Onsager's bound for 30 line charges in an anisotropic harmonic trap

30 classical line charges (or point vortices) move in a plane, each of charge q = 1. A pair at distance r has the energy −qq′ ln r, and the trap gives each particle (x² + 2y²)/2. Enclose the lowest energy E₀.

Bounds are rounded outwards (lower ones down, upper ones up). Gaps come from the printed bounds.

Onsager's idea is to smear each charge over a disc of radius a. By Newton's theorem that can only lower the repulsions, and it adds the self-energy q²(1/8 − ½ ln a). The result is a charged fluid, whose energy is convex in its density, so it can't lie below the fluid's equilibrium.

The fluid. A uniform ellipse with charge Q = 30 and semi-axes X, Y has the inner field 2Q(x/X, y/Y)/(X + Y). To cancel the trap it needs X(X + Y) = 60 and Y(X + Y) = 30. So (X + Y)² = 90, X = 6.3246 and Y = 3.1623. Its energy is Q²[3/8 − ½ ln((X + Y)/2)] = 900[3/8 − ¼ ln(45/2)] = −363.041.

Smearing also raises a particle's trap energy by (3/8)qa². The two costs are least at a² = (2/3)q, when the disc has the fluid's density, and then total q²(3/8 − ½ ln a). So a = 0.8165, and with the unrounded a each particle costs 0.47637. Subtracting 14.291 gives E₀ ≥ −377.332.

The best of 300 numerical descents gives −377.332 ≤ E₀ ≤ −377.143. Smearing adds 5.000 to each of its second moments Σqx², which the table compares with the fluid's.
axis | fluid's edge | farthest particle | fluid's moment | crystal's | smeared crystal's
x | 6.32 | 5.42 | 300.0 | 295.3 | 300.3
y | 3.16 | 2.55 | 75.00 | 69.86 | 74.86

Overlapping discs account for 12.8% of the gap (uncertified, from unrounded values): 52 pairs within 1.63, the closest at 1.37. The rest is the smeared crystal's energy above the fluid's. Relative to Σq² = 30, the gap is 0.63%. Other shapes, each at its best size, do no better:
smearing | lower bound | gap
hollow rings | −378.79 | 5.5%
Gaussian clouds | −377.912 | 2.6%